Order of two Bloch levels at Γ in a rectangular lattice with plane group pg

A particle in the infinite continuum has H = −∇² + V, with

V = −C₁ + 0.8 C₂ + 0.8 C₃ − C₄
C₁ = cos x
C₂ = sin x sin y
C₃ = sin x cos y
C₄ = sin 2x sin y

The coordinates are the phases bᵢ·r of the cell's reciprocal basis, so ∇² = ∂x² + 2∂y², with energies in units of ħ²b₁²/2m. Reciprocal vectors G = (h, j) have integer entries, and |G|² = h² + 2j².

At Bloch vector k = (0, 0), sector A is odd under (x, y) → (−x, y + π). Sector B is even under (−x, y + π). Bound their lowest levels, E_A and E_B, and Δ = E_B − E_A.

Bounds are rounded outwards (lower ones down, upper ones up). Percentages, and bounds on Δ for this V, come from the printed numbers.

Term by term V ≥ −(1×1 + 0.8×1 + 0.8×1 + 1×1) = −3.6, and subdividing the cell proves V ≥ v = −1.49.

Sector A has symmetrized waves of kinetic energy 1, 2, 2, …, of which twelve are needed.

function | kinetic energy t | mean square
f₁ = sin x | 1 | 1/2
f₂ = cos y | 2 | 1/2
f₃ = sin y | 2 | 1/2
f₄ = cos x cos y | 3 | 1/4
f₅ = cos x sin y | 3 | 1/4
f₆ = sin 2x | 4 | 1/2
f₇ = cos 2x cos y | 6 | 1/4
f₈ = cos 2x sin y | 6 | 1/4
f₉ = sin x sin 2y | 9 | 1/4
f₁₀ = sin x cos 2y | 9 | 1/4
f₁₁ = cos 3x sin y | 11 | 1/4
f₁₂ = sin 2x sin 2y | 12 | 1/4

C₁f₁ = (1/2) f₆
C₂f₁ = (1/2) f₃ − (1/2) f₈
C₃f₁ = (1/2) f₂ − (1/2) f₇
C₄f₁ = (1/2) f₅ − (1/2) f₁₁
Vf₁ = 0.4 f₂ + 0.4 f₃ − 0.5 f₅ − 0.5 f₆ − 0.4 f₇ − 0.4 f₈ + 0.5 f₁₁
C₁f₂ = f₄
C₂f₂ = (1/2) f₉
C₃f₂ = (1/2) f₁ + (1/2) f₁₀
C₄f₂ = (1/2) f₁₂
Vf₂ = 0.4 f₁ − f₄ + 0.4 f₉ + 0.4 f₁₀ − 0.5 f₁₂

So f₁ has energy θ = 1, and squared couplings (after normalization) w₂ = 0.4² = 0.16, w₃ = 0.4² = 0.16, w₅ = 0.5²/2 = 0.125, w₆ = 0.5² = 0.25, w₇ = 0.4²/2 = 0.08, w₈ = 0.4²/2 = 0.08 and w₁₁ = 0.5²/2 = 0.125. Orthogonal to f₁ and f₂, H ≥ t + v ≥ 2 − 1.49 = 0.51. So E = 0.168 is a lower bound if the Schur complement of H − E on f₁ and f₂ is nonnegative. Each other function lowers that by at most the product of its couplings over t + v − E, which leaves 1/2 × [[a, b], [b, c]], with
a = 0.832 − 0.16/0.342 − 0.125/1.342 − 0.25/2.342 − 0.16/4.342 − 0.125/9.342 ≥ 0.114
c = 1.832 − 0.5/1.342 − 0.16/7.342 − 0.125/10.342 ≥ 1.4255
b = 0.4
As a > 0 and ac ≥ b², E_A ≥ 0.168. From above, f₁ + u f₂ has energy (1 + 0.8 u + 2 u²)/(1 + u²), and u = −0.35 gives E_A ≤ 0.860.

Sector B starts at t = 0, 1, 3, …, of which eight are needed.

function | t | mean square
g₁ = 1 | 0 | 1
g₂ = cos x | 1 | 1/2
g₃ = sin x sin y | 3 | 1/4
g₄ = sin x cos y | 3 | 1/4
g₅ = cos 2x | 4 | 1/2
g₆ = sin 2x sin y | 6 | 1/4
g₇ = sin 2x cos y | 6 | 1/4
g₈ = sin 3x sin y | 11 | 1/4

C₁g₁ = g₂
C₂g₁ = g₃
C₃g₁ = g₄
C₄g₁ = g₆
Vg₁ = −g₂ + 0.8 g₃ + 0.8 g₄ − g₆
C₁g₂ = (1/2) g₁ + (1/2) g₅
C₂g₂ = (1/2) g₆
C₃g₂ = (1/2) g₇
C₄g₂ = (1/2) g₃ + (1/2) g₈
Vg₂ = −0.5 g₁ − 0.5 g₃ − 0.5 g₅ + 0.4 g₆ + 0.4 g₇ − 0.5 g₈

Here θ = 0, and w₂ = 1²/2 = 0.5, w₃ = 0.8²/4 = 0.16, w₄ = 0.8²/4 = 0.16 and w₆ = 1²/4 = 0.25. Keeping g₁ and g₂, with E = −0.5 below 3 − 1.49:
a = 0.5 − 0.32/2.01 − 0.25/5.01 ≥ 0.29
c = 0.75 − 0.0625/2.01 − 0.125/3.01 − 0.08/5.01 − 0.0625/10.01 ≥ 0.655
|b| = |−0.5 + 0.1/2.01 + 0.1/5.01| ≤ 0.431
As a > 0 and ac ≥ b², E_B ≥ −0.5. From above, g₁ + u g₂ has energy (−u + 0.5 u²)/(1 + 0.5 u²), and u = 0.73 gives E_B ≤ −0.36.

So far −1.36 ≤ Δ ≤ −0.528, which already puts B lower. Now let P project on a sector's n functions of least kinetic energy, listed above or not. Ritz's upper bound ignores the rest. Schur's lower bound keeps the couplings to them, but lowers V to −1.49 among them. Aronszajn's lowers W = V + 1.49 ≥ 0 to WP(PWP)⁻¹PW, and also bounds the second level, which Temple's inequality needs.

sector | n | Ritz (upper) | Schur | Aronszajn | Temple | (upper − best lower)/splitting | time
A | 1 | 1.00 | 0.05 | 0.25 | no bound | 69% | 2 ms
A | 3 | 0.75 | 0.52 | 0.59 | −0.22 | 15% | 2 ms
A | 8 | 0.655 | 0.640 | 0.640 | 0.518 | 1.4% | 3 ms
A | 18 | 0.64246 | 0.64227 | 0.64227 | 0.63900 | 0.018% | 3 ms
A | 42 | 0.64228794 | 0.64228785 | 0.64228785 | 0.64228474 | 8.3×10⁻⁶% | 5 ms
B | 1 | 0.00 | −1.06 | −0.81 | −3.20 | 75% | 3 ms
B | 4 | −0.415 | −0.453 | −0.449 | −0.539 | 3.1% | 4 ms
B | 9 | −0.4403 | −0.4439 | −0.4438 | −0.4633 | 0.32% | 3 ms
B | 21 | −0.4434004 | −0.4434104 | −0.4434103 | −0.4435523 | 0.00091% | 4 ms

Hence −1.08569824 ≤ Δ ≤ −1.08568825, and B is lower. Among all the levels at this k (uncertified), E_A is band 2 and E_B is band 1.

First-order perturbation theory gives Δ = −1. Second order gives 1 − 0.32/1 − 0.125/2 − 0.25/3 − 0.16/5 − 0.125/10 ≈ 0.490 for A, which is provably too low, by about 14% of |Δ|. For B it gives 0 − 0.5/1 − 0.32/3 − 0.25/6 ≈ −0.648, which is provably too low, by about 19% of |Δ|.

By Hellmann–Feynman, ⟨C⟩ is a level's slope in that term's amplitude. Every term has mean 0 in f₁ and g₁. The means in the converged states are uncertified, and the last column is proved.

term | mean in state A | in state B | Δ without the term
C₁ | 0.12 | 0.57 | [−0.797, −0.796]
C₂ | −0.20 | −0.03 | [−1.12, −1.11]
C₃ | −0.33 | −0.10 | [−1.20, −1.19]
C₄ | 0.05 | 0.03 | [−1.07, −1.06]